A three-state model of the Be–Al spin correlation in BeAl⁺, bounded by hand

BeAl⁺ has a bond of 2.84 Å, with z pointing from Be to Al. Take the Coulomb Hamiltonian Ĥ of 4 electrons (12 more are frozen) in 8 orbitals: 5σ² 6σ² of Hartree–Fock (RHF) in cc-pVTZ, and the 6 virtual combinations closest to the ANO-RCC-MB space. A is the Be–Al spin correlation, the scalar product of the valence spins on the two atoms. Atomic orbitals are the valence ANO-RCC-MB functions, projected on the active orbitals and Löwdin-orthogonalized.

Keep only the RHF determinant Φ and the normalized parts 6σ² → 7σ² of ĤΦ and 5σ → 7σ of AΦ. In that order, rounding defines a finite model. With rows separated by semicolons, the energy above Φ's, in 0.01 Eh, is
H = [0, 6, 0; 6, 26, −5; 0, −5, 30],
and A = −0.2913 + 0.01B, with
B = [0, 14, 21; 14, −35, −22; 21, −22, −16].
Enclose ⟨B⟩ in the lowest eigenvector ψ of H, whose eigenvalue is E₀. Bounds are rounded outwards.

The bounds on s² and 2sΔ, and the second proof's energy U, are rounded up before they are used. Widths and the percentage come from the printed numbers.

Without its first row and column, H has Gershgorin discs that start at 26 − 5 = 21 and 30 − 5 = 25. By interlacing, its second eigenvalue is at least β = 21. The discs of B give −71 ≤ B ≤ 35. A trial vector with mean energy U and variance σ² is within an angle of ψ whose sine s obeys s² ≤ σ²/(σ² + (β − U)²). If B has mean b and variance Δ² in it, splitting ψ along and across it gives b − 2sΔ − s²(b + 71) ≤ ⟨B⟩ ≤ b + 2sΔ + s²(35 − b).

Φ itself has U = b = 0, σ² = 6² = 36 and Δ² = 14² + 21² = 637. So s² ≤ 36/(36 + 21²) ≈ 0.0755, 2sΔ ≤ 13.9, and ⟨B⟩ lies in [−20, 17].

First-order perturbation theory gives (1, −6/26, 0/30), and 20 times that rounds to v = (20, −5, 0). Then v·v = 425, Hv = (−30, −10, 25) and Bv = (−70, 455, 530), so U = −550/425 ≈ −1.29412, σ² = 1625/425 − U² ≈ 2.1488, b = −3675/425 ≈ −8.647 and Δ² = 492825/425 − b² ≈ 1085. So s² ≤ 2.1488/(2.1488 + 22.294²) ≈ 0.00431, 2sΔ ≤ 4.33, and ⟨B⟩ lies in [−13.3, −4.1].

Correcting each entry but the first by its residual over H_ii − U gives (20, −5 + 16.5/27.3, −25/31.3), and 5 times that rounds to v = (100, −22, −4). Then v·v = 10500, Hv = (−132, 48, −10) and Bv = (−392, 2258, 2648), so U = −14216/10500 ≈ −1.3539048, σ² = 19828/10500 − U² ≈ 0.055323, b = −99468/10500 ≈ −9.473 and Δ² = 12264132/10500 − b² ≈ 1078. So s² ≤ 0.055323/(0.055323 + 22.354²) ≈ 0.000111, 2sΔ ≤ 0.692, and ⟨B⟩ lies in [−10.2, −8.7].

Correcting each entry but the first by its residual over H_ii − U gives (100, −22 − 18.2/27.4, −4 + 15.4/31.4), and 5 times that rounds to v = (500, −113, −18). Then v·v = 263093, Hv = (−678, 152, 25) and Bv = (−1960, 11351, 13274), so U = −356626/263093 ≈ −1.35551306952, σ² = 483413/263093 − U² ≈ 6.8267×10⁻⁶, b = −2501595/263093 ≈ −9.508 and Δ² = 308885877/263093 − b² ≈ 1084. So s² ≤ 6.8267×10⁻⁶/(6.8267×10⁻⁶ + 22.356²) ≈ 1.37×10⁻⁸, 2sΔ ≤ 0.00771, and ⟨B⟩ lies in [−9.517, −9.500].

A second proof needs no gap. If H + λB − L is positive, its mean in ψ gives λ⟨B⟩ ≥ L − E₀ ≥ L − U, with U = −1.35551 from the last v. Each L is just under the lowest eigenvalue of H + λB, found numerically, at the best of 12 round λ of each sign. For λ = 0.001 and L = −1.36507 that matrix is [1.36507, 6.014, 0.021; 6.014, 27.33007, −5.022; 0.021, −5.022, 31.34907]. Eliminating from the last row up, exactly but shown rounded, leaves [1.365056, 6.017364; 6.017364, 26.525565], and finally 1.365056 − 6.017364²/26.525565 ≈ 8×10⁻⁶. All pivots are positive, so ⟨B⟩ ≥ (−1.36507 + 1.35551)/0.001 = −9.56.

For λ = −0.001 and L = −1.34606 that matrix is [1.34606, 5.986, −0.021; 5.986, 27.38106, −4.978; −0.021, −4.978, 31.36206]. Eliminating from the last row up, exactly but shown rounded, leaves [1.346046, 5.982667; 5.982667, 26.590918], and finally 1.346046 − 5.982667²/26.590918 ≈ 1×10⁻⁵. All pivots are positive, so ⟨B⟩ ≤ (−1.34606 + 1.35551)/(−0.001) = −9.45.

The first proof's best interval is 6.5 times narrower than the second's. Together they put ⟨B⟩ in [−9.517, −9.5], and this model's ⟨A⟩ in [−0.38647, −0.3863]. Diagonalization (uncertified) gives E₀ = −1.35551, a second eigenvalue of 23.6 against β = 21, and ⟨B⟩ = −9.507, of whose size the width is 0.18%. With all ¹A₁ states of these orbitals, ⟨A⟩ would be −0.303; the bounds cover neither the truncation nor the rounding.